Is there a complete gap above band 4 of a tetragonal lattice with space group P4̄2₁m?

An atom in the infinite continuum has H = −∇² + V with

V = −cos z + 0.6 (cos x sin z − cos y sin z) + 0.8 sin x sin y sin z.

The coordinates are the phases bᵢ·r of the cell's reciprocal basis, so ∇² = ∂x² + ∂y² + 0.75∂z², with energies in units of ħ²b₁²/2m. Reciprocal vectors G = (h, j, l) have integer entries, and |G|² = h² + j² + 0.75l². Bound Δ = min E₅(k) − max E₄(k), over the whole Brillouin zone of the primitive cell.

Bounds are rounded outwards (lower ones down, upper ones up), and squared distances are rounded up. Percentages and bounds on Δ come from the printed numbers, unless marked “before rounding” or “by slope”.

Term by term V ≥ −(1×1 + 0.6×2 + 0.8×1) = −3, and subdividing the cell proves V ≥ v = −1.61.

Symmetry and time reversal leave 1/16 of the zone, a polyhedron with corners Γ = (0, 0, 0), Z = (0, 0, 1/2), X = (1/2, 0, 0), R = (1/2, 0, 1/2), M = (1/2, 1/2, 0) and A = (1/2, 1/2, 1/2), where |k|² ≤ 11/16. Plane waves up to a cutoff give upper bounds. On the rest H(k) ≥ d(G) = (|G| − |k|max)² − 1.61. If every d exceeds 1.1, subtracting Σ V|G⟩⟨G|V/(d − 1.1) over them (Schur) gives a lower matrix, whose levels below 1.1 are lower bounds at every k. Where a coarse search puts the edges, the two matrices give:

G² up to | waves | least d | E₄ at (1/4, 0, 1/2) | E₅ at Γ
3 | 29 | (√4 − 0.829)² − 1.61 ≈ −0.2 | ≤ 0.5890, no lower bound | ≤ 0.5747, no lower bound
5.75 | 81 | (√6.75 − 0.829)² − 1.61 ≈ 1.5 | [0.4450, 0.5012] | [0.5153, 0.5431]
9.75 | 147 | (√10 − 0.829)² − 1.61 ≈ 3.8 | [0.4929, 0.4941] | [0.53997, 0.54028]
14.75 | 277 | (√15.75 − 0.829)² − 1.61 ≈ 8.2 | [0.493592, 0.493608] | [0.5401756, 0.5401803]

With 277 waves, the symmetry points and corners show that Δ ≤ 0.5402 − 0.472 = 0.0682:

k | levels for V = 0 | lower bands, roughly | E₄ | E₅
Γ | 0, 3/4 (×2), 1 (×4) | −0.532, 0.141, 0.451 | [0.4508, 0.4509] | [0.5401, 0.5402]
Z | 3/16 (×2), 19/16 (×8) | −0.519, 0.094, 0.461 | [0.4611, 0.4612] | [0.5528, 0.5529]
X | 1/4 (×2), 1 (×4) | −0.296, −0.296, 0.472 | [0.4720, 0.4722] | [0.7379, 0.7380]
R | 7/16 (×4), 23/16 (×8) | −0.285, −0.285, 0.423 | [0.4226, 0.4227] | [0.7494, 0.7495]
M | 1/2 (×4), 5/4 (×8) | −0.112, −0.112, 0.004 | [0.0041, 0.0042] | [1.0046, 1.0047]
A | 11/16 (×8) | −0.104, −0.104, 0.016 | [0.0163, 0.0164] | [0.8719, 0.8721]

In between, use that H(k) − |k|² is affine in k. Cut the domain into eight cells and freeze the four lowest states of each centre. Their top Ritz value is at least E₄ and convex in k, so the corners prove E₄ ≤ 0.7124:

corners (worst 6 cells) | top Ritz value there
Γ, Z, R, (1/4, 1/4, 1/4) | 0.6233, 0.5612, 0.7124, 0.5873
(1/4, 1/4, 1/4), Z, R, (1/4, 1/4, 1/2) | 0.5268, 0.5942, 0.6861, 0.4709
Γ, X, (1/4, 1/4, 0), (1/4, 1/4, 1/4) | 0.6264, 0.6787, 0.5451, 0.5550
Γ, X, R, (1/4, 1/4, 1/4) | 0.6606, 0.6292, 0.6772, 0.5722
(1/4, 1/4, 1/4), X, R, A | 0.4897, 0.6625, 0.6071, 0.1599
(1/4, 1/4, 1/4), X, M, A | 0.5126, 0.6607, 0.0524, 0.1232

For E₅, cut the domain afresh, and in each cell add to the lower matrix a large multiple of the projector on the centre's four lowest states. That has rank four, so the least eigenvalue μ is still at most E₅. For any point c, μ − |k − c|² is concave in k, so its least value at the corners bounds the whole cell. With rounded entries this gives E₅ ≥ 0.4131:

corners (worst 6 cells) | μ there | c | squared distance to c | least difference
Γ, X, R, (1/4, 1/4, 1/4) | 0.4859, 0.6262, 0.5706, 0.6245 | (0.2, 0, 0.2) | 0.0700, 0.1200, 0.1575, 0.0669 | 0.4131
Γ, X, M, (1/4, 1/4, 1/4) | 0.4953, 0.6090, 0.7133, 0.6463 | (0.14, 0.14, 0) | 0.0392, 0.1492, 0.2592, 0.0711 | 0.4541
Γ, Z, (1/4, 0, 1/4), (1/4, 1/4, 1/4) | 0.5034, 0.5155, 0.6862, 0.5839 | (0, 0, 0.23) | 0.0397, 0.0547, 0.0628, 0.1253 | 0.4586
(1/4, 1/4, 1/4), Z, R, (1/4, 1/4, 1/2) | 0.6120, 0.5097, 0.5452, 0.6108 | (0.21, 0, 0.5) | 0.1110, 0.0441, 0.0841, 0.0641 | 0.4611
(1/4, 0, 1/4), Z, R, (1/4, 1/4, 1/4) | 0.6870, 0.5060, 0.5627, 0.5999 | (0.19, 0, 0.5) | 0.0505, 0.0361, 0.0961, 0.1130 | 0.4666
(1/4, 1/4, 1/4), X, R, A | 0.6248, 0.6242, 0.6106, 0.7148 | (0.5, 0.15, 0.27) | 0.0728, 0.0772, 0.0622, 0.1622 | 0.5470

Conversely, E₄ ≥ 0.5142 at (3/8, 0, 0), found by the bisection below, and E₅ ≤ 0.5401803 at Γ, so Δ ≤ 0.0259803. The slack is the distance to that, as a share of its size. Now bisect the worst cell repeatedly, each half keeping its parent's bound if that is better. Here the corner values and distances aren't rounded. For comparison, the last column uses only that √(E + 1.61) has slope at most 1 in k, with at least as many cells.

cells | max E₄ ≤ | min E₅ ≥ | Δ ≥ | slack | time | Δ ≥, by slope
3 + 3 | 1.2151 | 0.1221 | −1.0930 | 4307% | 0.7 s | −2.4869
8 + 8 | 0.7124 | 0.4148 | −0.2976 | 1245% | 2.5 s | −1.8972
40 + 40 | 0.5862 | 0.5114 | −0.0748 | 388% | 13 s | −0.9627
200 + 200 | 0.5325 | 0.5359 | 0.0034 | 87% | 68 s | −0.4707
800 + 800 | 0.5163 | 0.5401 | 0.0238 | 8.4% | 260 s | −0.2139

So 0.0238 ≤ Δ ≤ 0.0259803, and the gap is complete. Before rounding, the cutoff's uncertainty in the two levels behind the upper bound makes up under 1% of this interval. Discarding the cells whose bounds rule them out puts the minimum within 0.045 of Γ, up to symmetry. The symmetry points and corners alone overestimate Δ by at least 0.5401 − 0.4722 − 0.02599 = 0.04191.

The same proof at other depths gives:

V scaled by | max E₄ | min E₅ | Δ
0.25 | [1.0373, 1.0440] | [0.7050, 0.7068] | [−0.3390, −0.3305]
0.5 | [0.9030, 0.9127] | [0.7090, 0.7101] | [−0.2037, −0.1929]
0.75 | [0.7213, 0.7355] | [0.6861, 0.6871] | [−0.0494, −0.0342]
1 | [0.5142, 0.5163] | [0.5401, 0.5401803] | [0.0238, 0.0259803]

The gap opens between 0.75 and 1 times this depth.